Building a superpotential for the hyperbolic screened Coulomb potential, one function at a time

In the continuum in three dimensions, H = −½∇² + V(r) in atomic units, with V(r) = −0.1/sinh(0.1r). Bound the lowest level E with ℓ = 3 by factorizing H. Errors are relative to the binding energy.

Bounds are rounded outwards (lower ones down, upper ones up). Errors come from the printed numbers, unless stated otherwise.

For ℓ = 3 and any φ(r), let A = d/dr − 4/r + φ. On reduced radial functions H = ½A†A + L, where L = V + ½(φ′ + 8φ/r − φ²), so E ≥ inf L (Barta), as A†A ≥ 0. If the solution of Au = 0 has a finite norm and energy, it gives the upper bound ⟨L⟩. Maximizing inf L is a convex problem. Of 27 candidate terms, each step adds the one that does best and can be rounded and proved in interval arithmetic, with near ties going to the shorter formula. A few of the others, picked by rank, are compared with it, using unrounded and uncertified optima. The tables give each step's bounds, L at a few radii, and the time to round and prove the lower bound. Errors are measured from the middle of the node count's interval.

1. Alone, 1/(50 + r) leaves an error of 23%. Using e^(−0.02r) instead would make it 1.2 times as large, and using 1/√r instead would make it 2.3 times as large. With φ = 18/(50 + r), L = −0.1/sinh(0.1r) + 72/(r(50 + r)) − 171/(50 + r)² ≥ −0.0141, tightest at r ≈ 13. Here u = r⁴ (50 + r)⁻¹⁸.
2. Adding r e^(−0.2r) removes 90% of the error. That gain would be 98% as large with r/(25 + r²), 82% with r/√(400 + r²) and under 1% with 1/r. With φ = 20.9/(50 + r) − 0.0488r e^(−0.2r), L = −0.1/sinh(0.1r) − 0.2196e^(−0.2r) + 0.00488r e^(−0.2r) − 0.00119072r²e^(−0.4r) + 83.6/(r(50 + r)) + 1.01992r e^(−0.2r)/(50 + r) − 228.855/(50 + r)² ≥ −0.0117, tightest at r ≈ 8.8 and 18. Here u = r⁴ (50 + r)^(−20.9) exp(−1.22e^(−0.2r) − 0.244r e^(−0.2r)).
3. Adding e^(−0.05r) removes 77% of the error. That gain would be 92% as large with r/√(400 + r²), 71% with r e^(−0.0004r²) and under 1% with 1/r. With φ = 25.2/(50 + r) − 0.0176r e^(−0.2r) − 0.188e^(−0.05r), φ′ = −25.2/(50 + r)² + 0.00352(r − 5)e^(−0.2r) + 0.0094e^(−0.05r) and L ≥ −0.011497, tightest at r ≈ 10 and 21.
4. Adding r e^(−0.02r) removes 94% of the error. That gain would be 98% as large with r/√(2500 + r²). With φ = 43/(50 + r) − 0.003r e^(−0.2r) − 0.604895e^(−0.05r) − 0.007964r e^(−0.02r), φ′ = −43/(50 + r)² + 0.0006(r − 5)e^(−0.2r) + 0.03024475e^(−0.05r) + 0.00015928(r − 50)e^(−0.02r) and L ≥ −0.0114392, tightest at r ≈ 7.4, 14 and 27.
5. Adding r e^(−0.01r²) removes 65% of the error. That gain would be 66% as large with r/(25 + r²). With φ = 44.05/(50 + r) − 0.0011r e^(−0.2r) − 0.63078e^(−0.05r) − 0.0084198r e^(−0.02r) − 0.0001814r e^(−0.01r²), φ′ = −44.05/(50 + r)² + 0.00022(r − 5)e^(−0.2r) + 0.031539e^(−0.05r) + 0.000168396(r − 50)e^(−0.02r) + 0.000003628(r² − 50)e^(−0.01r²) and L ≥ −0.0114369, tightest at r ≈ 8.1 and 16.

A validated node count gives −0.0114356779 < E < −0.0114356778.
step | lower | error | upper | error | L(6) | L(11) | L(15) | L(21) | L(30) | time
1 | −0.0141 | 23% | −0.01108 | 3.1% | 0.0027 | −0.0135 | −0.0136 | −0.0105 | −0.0067 | 30 ms
2 | −0.0117 | 2.3% | −0.011423 | 0.11% | −0.00954 | −0.01156 | −0.01162 | −0.01154 | −0.01015 | 80 ms
3 | −0.011497 | 0.54% | −0.0114343 | 0.012% | −0.01003 | −0.011494 | −0.011477 | −0.011492 | −0.011483 | 0.1 s
4 | −0.0114392 | 0.031% | −0.0114356710 | 0.000060% | −0.0114250 | −0.0114359 | −0.0114390 | −0.0114342 | −0.0114354 | 0.2 s
5 | −0.0114369 | 0.011% | −0.0114356716 | 0.000055% | −0.0114359 | −0.0114362 | −0.0114368 | −0.0114351 | −0.0114327 | 0.4 s

Refitting without one term multiplies the final unrounded error by 62 (1/(50 + r)), 6.5 (r e^(−0.2r)), 37 (e^(−0.05r)), 28 (r e^(−0.02r)) and 2.9 (r e^(−0.01r²)). At step 5 the dual optimum (uncertified), the lowest-energy distribution that these terms can't rule out, puts probabilities 0.0012, 0.2036, 0.6483 and 0.1469 at r ≈ 2.827, 8.641, 15.76 and 27.07. Its ⟨r⟩ ≈ 16.0 and ⟨V⟩ ≈ −0.0513 compare with the true 15.9 and −0.0513.